Casimir bounds for Fe₃V as a centred triangle

Site 1 is V³⁺ (s = 1); sites 2, 3, 4 are Fe³⁺ (s = 5/2). H = Σ J Sᵢ·Sⱼ over 6 bonds (model values, cm⁻¹):
J = 20 on 1–2, 1–3, 1–4
J = 1 on 2–3, 2–4, 3–4
Bound E₀, the lowest of its 648 energies, by splitting H into solvable pieces.

Bounds are rounded outwards (lower ones down, upper ones up). Gaps come from the printed bounds.

If H is a sum of pieces, E₀ is at least the sum of their lowest eigenvalues. S(A) sums the spins on the sites A, so S(A)² = Σ s(s+1) + 2Σ Sᵢ·Sⱼ. Two such spins of sizes a and b, coupled to c (written a ⊗ b → c), have S(A)·S(B) = [c(c+1) − a(a+1) − b(b+1)]/2. Images are under the 6 symmetries generated by (3 4) and (2 3).

Minimizing each bond, E₀ ≥ −3×20×1×(5/2 + 1) − 3×(5/2)×(5/2 + 1) = −236.25. That would need S₂·S(1,3,4) = −3.5 − 2×8.75 = −21, below its minimum −17.5.

A star is a site with some of its neighbours. A linear program shares the couplings among stars:
  19.5 S₁·S(2,3,4) ≥ −19.5×1×(15/2 + 1) = −165.75
  0.5 S₂·S(1,3,4) ≥ −0.5×(5/2)×(6 + 1) = −8.75; likewise S₃·S(1,2,4) and S₄·S(1,2,3)
Pairs in several pieces get their full J: 19.5 + 0.5 = 20 on 1–2; 2×0.5 = 1 on 2–3 (and pairs equivalent by symmetry). So E₀ ≥ −165.75 − 3×8.75 = −192. No weights do better: ⟨Sᵢ·Sⱼ⟩ = −17/6 on 1–2, 1–3, 1–4; −22/3 on 2–3, 2–4, 3–4 obeys all such inequalities at this energy. But it makes S(1,2,3,4)² = 28.25 + 2×(−3×17/6 − 3×22/3) = −32.75, below its minimum 0.75.

Adding triangles and tetrahedra:
  19 S₁·S(2,3,4) ≥ −19×1×(15/2 + 1) = −161.5
  0.5 S(1,2,3,4)² ≥ 0.5×(1/2)×(3/2) = 0.375
Pairs in several pieces get their full J: 19 + 1 = 20 on 1–2. Subtract the squares' s(s+1) terms, 0.5×2 + 1.5×8.75 = 14.125. So E₀ ≥ −161.5 + 0.375 − 14.125 = −175.25. Bicliques such as S(1,2)·S(3,4) gain nothing.

S(A)², S(B)² and S(A)·S(B) commute, so mixed pieces are solvable too, bonded or not:
  20 S₁·S(2,3,4) + 0.5 S(2,3,4)² is least at 1 ⊗ 15/2 → 13/2: 20×(−8.5) + 0.5×63.75 = −138.125
Subtract the squares' s(s+1) terms, 1.5×8.75 = 13.125. So E₀ ≥ −138.125 − 13.125 = −151.25.

Any state's mean energy bounds E₀ from above. A collinear state with 2, 3, 4 down frustrates 2–3, 2–4, 3–4 and gives −3×50 + 3×6.25 = −131.25. In a coupled state Sᵢ acts as gᵢS(A) (projection theorem), with g = 1 at first. Joining A to B adds the energy K times the product S(A)·S(B), where K = Σ J gᵢgⱼ over the bonds between them:
  Align S(2,3,4) to 15/2: g = 1/3, inner bonds 3×1×6.25 = 18.75.
  S₁ with S(2,3,4), 1 ⊗ 15/2 → 13/2: product (48.75 − 2 − 63.75)/2 = −8.5, K = 3×20×(1/3) = 20, energy −170.
So E₀ ≤ 18.75 − 170 = −151.25, with S = 13/2.

method | certified E₀ | relative gap to −151.25
6 bonds | ≥ −236.25 | 56%
+ 16 stars | ≥ −192.00 | 27%
+ 5 triangles and tetrahedra | ≥ −175.25 | 16%
+ 3 bicliques | ≥ −175.25 | 16%
1 piece as above | ≥ −151.25 | 0
SDP, ⟨O†O⟩ ≥ 0 for O linear in the spins (2 moments, <0.1 s) | ≥ −224.75 | 49%
SDP, O quadratic (8 moments, <0.1 s) | ≥ −151.2501 | <0.001%
collinear | ≤ −131.25 | 13%
coupled | ≤ −151.25 | 0

The bounds meet: E₀ = −151.25 cm⁻¹ exactly, and the coupled state minimizes every piece of the last split at once.